Certified bond orders and spin correlations of a C₁₂H₁₂ hydrocarbon with one heptagon in the Hubbard model

The molecule is C₁₂H₁₂, with the SMILES C=CC=C1C(=C)C=CC=CC1=C. Its 12 carbons, numbered in that order, have one π orbital each, and the 12 bonds are 1–2–3–4–5–6, 7–8–9–10–11–12, 4–11 and 5–7. The Hamiltonian is H = −Σ tᵢⱼhᵢⱼ + U Σ nᵢ↑nᵢ↓, where hᵢⱼ = Σσ (c†ᵢσ cⱼσ + h.c.) hops along a bond. The hopping tᵢⱼ is 0.9 on 2–3, 4–5, 4–11, 5–7, 8–9 and 10–11, and 1.1 on the other bonds, with U = 2.

Consider the lowest state of this finite lattice model with 12 π electrons and total spin S = Sᶻ = 0, or the equal mixture if there are several. We bound its expectation values of 11 local operators X, such as h₁₂, n₁↑n₁↓ and S₁·S₂. A bond's order is ⟨hᵢⱼ⟩/2.

Bounds are rounded outwards (lower ones down, upper ones up, after a tiny safety margin that can shift even round values). Ratios and percentages come from the printed numbers.

The Hückel levels are −2.223, −1.638, −1.549, −1.271, −0.509, −0.480, 0.393, 0.738, 1.046, 1.453, 1.883 and 2.158, so 12 free electrons close a shell below a gap of 0.873. Atom by atom, the frontier orbitals are (0, 0, 0, 0, 0.18, 0.42, −0.42, −0.33, 0.33, 0.42, −0.18, −0.42) at −0.480 and (0.32, −0.11, −0.34, 0.22, 0.16, −0.46, 0.27, −0.23, −0.23, 0.27, 0.16, −0.46) at 0.393. A Lanczos vector of spin 0 over 853,776 determinants shows that the lowest singlet has ⟨H⟩ ≤ −10.3411, against −9.3483 for the best determinant found, a correlation energy of 0.9928. So that singlet's ⟨X⟩ lies between the least and greatest values over all moments that obey its ceiling on ⟨H⟩, make ⟨A†B⟩ a positive semidefinite matrix, and have ⟨A†Z⟩ = 0 for Z = Σnᵢ − 12 and the total Sᶻ and S⁺. They are also invariant under spin rotations and the symmetry (5↔11, 6↔12, 7↔10, 8↔9). A and B run over 1, cᵢσ, nᵢ, nᵢ↑nᵢ↓, cᵢ↑cᵢ↓ and the spins Sᵢ and the families below, together with adjoints, spin-rotated images and i ↔ j.

level | added | moments | ⟨H⟩ ≥ | room under the ceiling | room/correlation energy | seconds for all X
1 | nᵢ↓cᵢ↑ on the 12 atoms | 388 | −10.7787 | 0.4376 | 44% | 3.4
2 | Sᶻᵢcⱼ↑ + S⁻ᵢcⱼ↓ on the 12 bonds | 774 | −10.5174 | 0.1763 | 18% | 17
3 | Sᶻᵢcₖ↑ + S⁻ᵢcₖ↓ on the 15 pairs i, k two bonds apart; c†ᵢσ cⱼσ′ and cᵢσ cⱼσ′ on the 12 bonds | 1953 | −10.4240 | 0.0829 | 8.4% | 150
4 | stationarity conditions, ⟨[H, A†B]⟩ = 0, true of any eigenstate, for A and B of the form cᵢ↑ or nᵢ↓cᵢ↑ | 2041 | −10.4221 | 0.0810 | 8.2% | 160

Each end of each interval on ⟨X⟩ has its own verified certificate.

X | free electrons | level 1 | level 2 | level 3 | level 4 | symmetry-averaged trial state
h₁₂ | 1.811 | [0.73, 1.99] | [1.15, 1.94] | [1.347, 1.878] | [1.477, 1.752] | 1.692
h₂₃ | 0.833 | [−0.03, 1.61] | [0.25, 1.33] | [0.400, 1.144] | [0.570, 0.968] | 0.745
h₃₄ | 1.602 | [0.48, 1.89] | [0.96, 1.80] | [1.191, 1.734] | [1.296, 1.626] | 1.531
h₄₅ | 0.698 | [0.16, 1.18] | [0.34, 1.02] | [0.441, 0.905] | [0.548, 0.801] | 0.650
h₅₆ | 1.698 | [0.89, 1.86] | [1.19, 1.79] | [1.332, 1.737] | [1.423, 1.661] | 1.602
h₁₂ − h₄₅ | 1.113 | [−0.15, 1.64] | [0.33, 1.45] | [0.574, 1.331] | [0.741, 1.171] | 1.042
n₁↑n₁↓ | 0.252 | [−0.01, 0.49] | [0.02, 0.35] | [0.053, 0.281] | [0.112, 0.193] | 0.151
n₅↑n₅↓ | 0.248 | [0.03, 0.37] | [0.08, 0.30] | [0.111, 0.257] | [0.160, 0.202] | 0.180
S₁·S₂ | −0.308 | [−0.70, 0.70] | [−0.60, −0.24] | [−0.552, −0.314] | [−0.479, −0.368] | −0.451
S₁·S₃ | −0.00001 | [−0.68, 0.68] | [−0.36, 0.60] | [−0.091, 0.119] | [−0.082, 0.110] | 0.039
S₄·S₅ | −0.046 | [−0.63, 0.63] | [−0.25, 0.06] | [−0.160, 0.010] | [−0.152, 0.006] | −0.063

Level 2 proves that bond 1–2 has a higher order than 4–5. Level 3 proves that the interaction lowers ⟨S₁·S₂⟩. Level 4 proves that the interaction lowers ⟨n₁↑n₁↓⟩ and that the interaction lowers ⟨n₅↑n₅↓⟩. No level proves that the spins on atoms 1 and 3 are ferromagnetically correlated, as in the trial state. Subtracting level 4's intervals of h₁₂ and h₄₅ would give [0.676, 1.204], 1.23 times as wide as bounding the difference itself. Stationarity narrows the intervals by 7% for S₄·S₅ up to 71% for n₅↑n₅↓.

A worse trial state raises the ceiling. At level 3 the interval for h₄₅ then grows like this:

ceiling raised by | room | interval | width/√room
0 | 0.0829 | [0.441, 0.905] | 1.6
0.08 | 0.1629 | [0.342, 0.988] | 1.6
0.2 | 0.2829 | [0.232, 1.073] | 1.6
1 | 1.0829 | [−0.217, 1.329] | 1.5

From the first row to the third, the width goes as the room to the power 0.48, near the ½ expected if the least energy at fixed ⟨X⟩ is quadratic in ⟨X⟩.